Onsager's bound for Tl¹⁴⁺

In atomic units and in the continuum, 67 electrons around a fixed charge 81 have H = Σ (pᵢ²/2 − 81/rᵢ) + Σ 1/rᵢⱼ, with 2211 pairs. Bound the lowest energy E.

Final and intermediate bounds are rounded outwards (lower ones down, upper ones up), with their coefficients rounded in the safe direction. Gaps and percentages come from the printed numbers.

1. Bare shells. The repulsion is positive and can be dropped. The levels −6561/(2n²), with 2n² places each, fill as 2, 8, 18, 32, 7, so E ≥ −(6561/2)·(2 + 8/4 + 18/9 + 32/16 + 7/25) ≥ −27170.

2. Screened shells. Let v = δ/(e^(δr) − 1). Lowering the centrifugal 1/r² to v² + δv makes −81v solvable (Eckart), with levels −(81/n − nδ/2)²/2 for all ℓ < n. Once n²δ ≥ 162 a level counts as 0, which is higher. Their filled sum is at least
S = −(81 − δ/2)² − 4(81/2 − δ)² − 9(27 − 3δ/2)² − 16(81/4 − 2δ)² = −26244 + 2430δ − 177δ²/2, if δ ≥ 6.48, which unbinds n = 5 and leaves 7 of the 67 at zero energy.
A cloud with potential Q(1/r − v) turns p²/2 − 81/r into Q/81 of the screened operator plus 1 − Q/81 of the bare one, and each is filled separately.

3. One kernel for everything. The kernel w = 1/r − v has a positive Fourier transform (Mathieu's inequality), and w(0) = δ/2. So the w-energy of 67 unit charges and a central −Q, self-energies included, isn't negative: Σ 1/rᵢⱼ ≥ QΣ w(rᵢ) − (67 + Q²)δ/4. Here and below, the rows show the best Q from a scan of integers, and a few others.
Q = 33: E ≥ (11/27)S − (16/27)·27170 − (67/4 + 1089/4)δ ≥ −26800 + 701δ − 36.06δ², at least −23400 for δ = 9.7.
Q = 44: E ≥ (44/81)S − (37/81)·27170 − (67/4 + 1936/4)δ ≥ −26670 + 819.2δ − 48.08δ², at least −23190 for δ = 8.5.
Q = 67: E ≥ (67/81)S − (14/81)·27170 − (67/4 + 4489/4)δ ≥ −26410 + 871δ − 73.21δ², at least −23850 for δ = 6.5.

4. Onsager's inequality. The kernel (1 − e^(−μr))/r < 1/r is positive definite, and completing its square about a potential u(r)/r with u(0) = 0 gives Σ 1/rᵢⱼ ≥ Σ u(rᵢ)/rᵢ − ½∫(u′² + u″²/μ²)dr − 67μ/2. For u = Q(1 − rv) the integral term is Q²(δ + δ³/(5μ²))(15 − π²)/36, and (15 − π²)/36 < 1/7. The best μ/δ is near (4Q²/2345)^(1/3).
Q = 33, μ = 1.2δ: E ≥ (11/27)S − (16/27)·27170 − (1089/7 + 1089/(35·1.2²) + 67·1.2/2)δ ≥ −26800 + 772.6δ − 36.06δ², at least −22670 for δ = 11.
Q = 50, μ = 1.6δ: E ≥ (50/81)S − (31/81)·27170 − (2500/7 + 2500/(35·1.6²) + 67·1.6/2)δ ≥ −26600 + 1061δ − 54.63δ², at least −21450 for δ = 9.7.
Q = 67, μ = 2δ: E ≥ (67/81)S − (14/81)·27170 − (4489/7 + 4489/(35·2²) + 67·2/2)δ ≥ −26410 + 1269δ − 73.21δ², at least −20920 for δ = 8.7.
Q = 77, μ = 2.2δ: E ≥ (77/81)S − (4/81)·27170 − (5929/7 + 5929/(35·2.2²) + 67·2.2/2)δ ≥ −26290 + 1354δ − 84.13δ², at least −20850 for δ = 8.

5. A trial state. For this bound, take the filling 1s² 2p⁶ 2s² 3d¹⁰ 3s² 3p⁶ 4f¹⁴ 4s² 4p⁶ 4d¹⁰ 5g⁷, which needn't be the atom's own. Average over determinants and drop exchange. By Newton's theorem each pair repels by at most ⟨1/r⟩ of its later member, so each subshell sees a point charge Z* and can be hydrogenic. Within a nodeless one there is a further factor 1 − C(4n, 2n)/16ⁿ, at most 5/8 for 1s, 0.73 for 2p, 0.78 for 3d, 0.81 for 4f and 0.83 for 5g. Some combination of hydrogenic 3d and 4d is orthogonal to the 3d already chosen, and serves as 4d with energy at most −Z*²/32; likewise for 2s, 3s, 3p, 4s and 4p.
1s²: Z* = 81 − 5/16 = 80.6875, energy −2·80.6875²/2 ≤ −6510
2p⁶: Z* = 81 − 2 − 2.5·0.73 = 77.175, energy −6·77.175²/8 ≤ −4466
2s²: Z* = 81 − 8 − 0.5 = 72.5, energy −2·72.5²/8 ≤ −1314
3d¹⁰: Z* = 81 − 10 − 4.5·0.78 = 67.49, energy −10·67.49²/18 ≤ −2530
3s²: Z* = 81 − 20 − 0.5 = 60.5, energy −2·60.5²/18 ≤ −406
3p⁶: Z* = 81 − 22 − 2.5 = 56.5, energy −6·56.5²/18 ≤ −1064
4f¹⁴: Z* = 81 − 28 − 6.5·0.81 = 47.735, energy −14·47.735²/32 ≤ −996
4s²: Z* = 81 − 42 − 0.5 = 38.5, energy −2·38.5²/32 ≤ −92
4p⁶: Z* = 81 − 44 − 2.5 = 34.5, energy −6·34.5²/32 ≤ −223
4d¹⁰: Z* = 81 − 50 − 4.5 = 26.5, energy −10·26.5²/32 ≤ −219
5g⁷: Z* = 81 − 60 − 3·0.83 = 18.51, energy −7·18.51²/50 ≤ −47
The sum is −17867, and rounding up, E ≤ −17860.

Result: −20850 ≤ E ≤ −17860. Relative to the trial state's total binding, 17860, the gaps are 52.1% (no repulsion), 29.8% (Onsager, one kernel) and 16.7% (Onsager). Screening with Q = 77 closes 67.9% of the first gap.

Uncertified slack: at Q = 77 and δ = 8 the true one-particle levels are 1s² −2980, 2s² −543, 2p⁶ −538, 3s² −125, 3p⁶ −120, 3d¹⁰ −111, 4s² −18, 4p⁶ −14, 4d¹⁰ −7.7, 5s² −2.1, 5p⁶ −1.5, 6s² −0.91, 5d¹⁰ −0.87, 6p¹ −0.73. They sum to about −12575, against (77/81)S − (4/81)·27170 ≈ −13194, so step 2 loses 619. A numerical mean field with exchange gives −18901, which is 1041 below the trial bound. That leaves 1330 of the gap 2990 to Onsager's step and that estimate's own error.

Second case. Onsager's bound for Th²³⁺. 67 electrons around a fixed charge 90 have H = Σ (pᵢ²/2 − 90/rᵢ) + Σ 1/rᵢⱼ, with 2211 pairs.

1. Bare shells. The levels −4050/n², with 2n² places each, fill as 2, 8, 18, 32, 7, so E ≥ −4050·(2 + 8/4 + 18/9 + 32/16 + 7/25) ≥ −33540.

2. Screened shells. Their filled sum is at least
S = −(90 − δ/2)² − 4(45 − δ)² − 9(30 − 3δ/2)² − 16(45/2 − 2δ)² = −32400 + 2700δ − 177δ²/2, if δ ≥ 7.2, which unbinds n = 5 and leaves 7 of the 67 at zero energy.

3. Onsager's inequality. The kernel (1 − e^(−μr))/r < 1/r is positive definite, and completing its square about a potential u(r)/r with u(0) = 0 gives Σ 1/rᵢⱼ ≥ Σ u(rᵢ)/rᵢ − ½∫(u′² + u″²/μ²)dr − 67μ/2. The best μ/δ is near (4Q²/2345)^(1/3).
Q = 33, μ = 1.2δ: E ≥ (11/30)S − (19/30)·33540 − (1089/7 + 1089/(35·1.2²) + 67·1.2/2)δ ≥ −33130 + 772.6δ − 32.45δ², at least −28540 for δ = 12.
Q = 50, μ = 1.6δ: E ≥ (5/9)S − (4/9)·33540 − (2500/7 + 2500/(35·1.6²) + 67·1.6/2)δ ≥ −32910 + 1061δ − 49.17δ², at least −27190 for δ = 11.
Q = 67, μ = 2δ: E ≥ (67/90)S − (23/90)·33540 − (4489/7 + 4489/(35·2²) + 67·2/2)δ ≥ −32700 + 1269δ − 65.89δ², at least −26600 for δ = 9.6.
Q = 76, μ = 2.1δ: E ≥ (38/45)S − (7/45)·33540 − (5776/7 + 5776/(35·2.1²) + 67·2.1/2)δ ≥ −32580 + 1347δ − 74.74δ², at least −26520 for δ = 9.

4. A trial state.
1s²: Z* = 90 − 5/16 = 89.6875, energy −2·89.6875²/2 ≤ −8043
2p⁶: Z* = 90 − 2 − 2.5·0.73 = 86.175, energy −6·86.175²/8 ≤ −5569
2s²: Z* = 90 − 8 − 0.5 = 81.5, energy −2·81.5²/8 ≤ −1660
3d¹⁰: Z* = 90 − 10 − 4.5·0.78 = 76.49, energy −10·76.49²/18 ≤ −3250
3s²: Z* = 90 − 20 − 0.5 = 69.5, energy −2·69.5²/18 ≤ −536
3p⁶: Z* = 90 − 22 − 2.5 = 65.5, energy −6·65.5²/18 ≤ −1430
4f¹⁴: Z* = 90 − 28 − 6.5·0.81 = 56.735, energy −14·56.735²/32 ≤ −1408
4s²: Z* = 90 − 42 − 0.5 = 47.5, energy −2·47.5²/32 ≤ −141
4p⁶: Z* = 90 − 44 − 2.5 = 43.5, energy −6·43.5²/32 ≤ −354
4d¹⁰: Z* = 90 − 50 − 4.5 = 35.5, energy −10·35.5²/32 ≤ −393
5g⁷: Z* = 90 − 60 − 3·0.83 = 27.51, energy −7·27.51²/50 ≤ −105
The sum is −22889, and rounding up, E ≤ −22880.

Result: −26520 ≤ E ≤ −22880. Relative to the trial state's total binding, 22880, the gaps are 46.6% (no repulsion) and 15.9% (Onsager). Screening with Q = 76 closes 65.9% of the first gap.

Uncertified slack: at Q = 76 and δ = 9 the true one-particle levels are 1s² −3717, 2s² −705, 2p⁶ −699, 3s² −184, 3p⁶ −179, 3d¹⁰ −169, 4s² −44, 4p⁶ −41, 4d¹⁰ −33, 4f¹⁴ −19, 5s² −14, 5p⁵ −12. They sum to about −17188, against (38/45)S − (7/45)·33540 ≈ −18111, so step 2 loses 923. A numerical mean field with exchange gives −24162, which is 1282 below the trial bound. That leaves 1435 of the gap 3640 to Onsager's step and that estimate's own error.

Rescaling step 1 shows that a state with kinetic energy T has a nuclear attraction of at most 2√(33540T). In the state of energy E, T = −E ≥ 22880 by the virial theorem, and the repulsion is the attraction less 2T. That falls with T here, so ⟨Σ 1/rᵢⱼ⟩ ≤ 2√(33540·22880) − 2·22880 ≤ 9650.